A waveguide of width 2 with two bulges

x | 0 | 4 | 10 | 14 | 18 | 24 | 28 | 30 | 32 | 35
ceiling | 2 | 0 | 0 | −1 | −3 | −3 | −4 | −4 | −5 | −8
floor | 0 | −1 | −3 | −4 | −5 | −5 | −6 | −8 | −9 | −10

Two hard walls run straight between these heights, and level beyond them. Bound the eigenvalues λₙ of −∇² below the continuum.

Bounds are rounded outwards (lower ones down, upper ones up), and all levels with the potential V are rounded down. Gaps and percentages come from the printed numbers.

The continuum's edge is π²/4 = 2.467401. A cross-section of width w costs at least V = π²/w², so the lowest level of −f″ + Vf is a lower bound. Trial states f(x) times the local transverse ground state instead see W = V + (π²(a² + ab + b²)/3 + (a − b)²/4)/w², where a and b are the floor's and ceiling's slopes. So every level of −f″ + Wf is an upper bound (Born–Huang).

x | w | a, b | Ww²
0 to 4 | 2 to 1 | −1/4, −1/2 | 55π²/48 + 1/64 = 11.32
4 to 10 | 1 to 3 | −1/3, 0 | 28π²/27 + 1/36 = 10.26
10 to 14 | 3 | −1/4, −1/4 | 17π²/16 = 10.49
14 to 18 | 3 to 2 | −1/4, −1/2 | 55π²/48 + 1/64 = 11.32
18 to 24 | 2 | 0, 0 | π² = 9.870
24 to 28 | 2 | −1/4, −1/4 | 17π²/16 = 10.49
28 to 30 | 2 to 4 | −1, 0 | 4π²/3 + 1/4 = 13.41
30 to 32 | 4 | −1/2, −1/2 | 5π²/4 = 12.34
32 to 35 | 4 to 2 | −1/3, −1 | 40π²/27 + 1/9 = 14.73

At the energy edge − κ², the solution that decays on the left starts with f′/f = κ. By Sturm, a level lies lower exactly if f has a node or ends with f′/f < −κ. In unit steps, integrate with each step's least V at κ = 1.3, and with its largest W at κ = 1. The integration carries unrounded values.

to x | w there | least V | f′/f | largest W | f′/f
1 | 7/4 | 2.467 | 1.300 | 3.698 | 1.464
2 | 3/2 | 3.223 | 1.551 | 5.033 | 1.877
3 | 5/4 | 4.386 | 1.891 | 7.248 | 2.399
4 | 1 | 6.317 | 2.349 | 11.325 | 3.138
5 | 4/3 | 5.552 | 2.187 | 10.263 | 2.966
6 | 5/3 | 3.553 | 1.682 | 5.773 | 2.087
7 | 2 | 2.467 | 1.325 | 3.695 | 1.518
8 | 7/3 | 1.813 | 1.053 | 2.566 | 1.096
9 | 8/3 | 1.388 | 0.831 | 1.885 | 0.745
10 | 3 | 1.097 | 0.639 | 1.443 | 0.412
11 | 3 | 1.097 | 0.588 | 1.165 | 0.051
12 | 3 | 1.097 | 0.572 | 1.165 | −0.270
13 | 3 | 1.097 | 0.567 | 1.165 | −0.869
14 | 3 | 1.097 | 0.566 | 1.165 | −38.5
15 | 11/4 | 1.097 | 0.565 | 1.497 | node
16 | 5/2 | 1.305 | 0.685 | 1.812 | –
17 | 9/4 | 1.579 | 0.857 | 2.237 | –
18 | 2 | 1.950 | 1.054 | 2.831 | –
19 | 2 | 2.467 | 1.280 | 2.467 | –
20 | 2 | 2.467 | 1.299 | 2.467 | –
21 | 2 | 2.467 | 1.300 | 2.467 | –
22 | 2 | 2.467 | 1.300 | 2.467 | –
23 | 2 | 2.467 | 1.300 | 2.467 | –
24 | 2 | 2.467 | 1.300 | 2.467 | –
25 | 2 | 2.467 | 1.300 | 2.622 | –
26 | 2 | 2.467 | 1.300 | 2.622 | –
27 | 2 | 2.467 | 1.300 | 2.622 | –
28 | 2 | 2.467 | 1.300 | 2.622 | –
29 | 3 | 1.097 | 0.730 | 3.352 | –
30 | 4 | 0.617 | 0.316 | 1.490 | –
31 | 4 | 0.617 | 0.110 | 0.771 | –
32 | 4 | 0.617 | −0.054 | 0.771 | –
33 | 10/3 | 0.617 | −0.237 | 1.326 | –
34 | 8/3 | 0.888 | −0.169 | 2.072 | –
35 | 2 | 1.388 | 0.398 | 3.683 | –

The first ends above −1.3 with no node, so no level is below 0.7774. The second has a node, so λ₁ ≤ 1.468. These and finer steps give these levels, where with V only the first is a bound:

step | levels with V | with W
1 | 0.8246, 1.207, 1.372, 1.509, 1.917, 2.054, 2.325 | 1.273, 1.353, 1.824, 2.330, 2.344
1/4 | 0.8750, 1.227, 1.508, 1.573, 2.010, 2.215, 2.4196 | 1.162, 1.325, 1.734, 2.030, 2.218
1/32 | 0.8931, 1.234, 1.556, 1.594, 2.039, 2.269, 2.4462 | 1.137, 1.317, 1.711, 1.960, 2.184

Cutting off a lead 1.5 widths down with a Robin wall of coefficient κ leaves a tail that costs at least its threshold minus κ². So λₙ is at least the smaller of that and the cut region's n-th level, which finite elements bound by Lehmann–Goerisch. The same functions, with tails that decay at the rate κ, give upper bounds. Binding is the edge minus the upper bound.

n | κ | lower | upper | binding/edge | gap/binding
1 | 1.159 | 1.12290 | 1.12291 | 54.5% | 0.00074%
2 | 1.074 | 1.31197 | 1.31198 | 46.8% | 0.00087%
3 | 0.8828 | 1.68788 | 1.68789 | 31.6% | 0.0013%
4 | 0.8411 | 1.75963 | 1.75965 | 28.7% | 0.0028%
5 | 0.5769 | 2.13450 | 2.13451 | 13.5% | 0.0030%
6 | 0.2885 | 2.38413 | 2.38414 | 3.37% | 0.012%

Neumann cuts at x = 0 and 35 leave level 7 at or above 2.506, so exactly six levels lie below the edge. Of the binding energies of the first six, in steps of 1/32, V gives 117%, 107%, 117%, 123%, 129% and 238%, and W gives 99%, 100%, 97%, 72%, 85% and nothing. The stepped V also has one spurious level.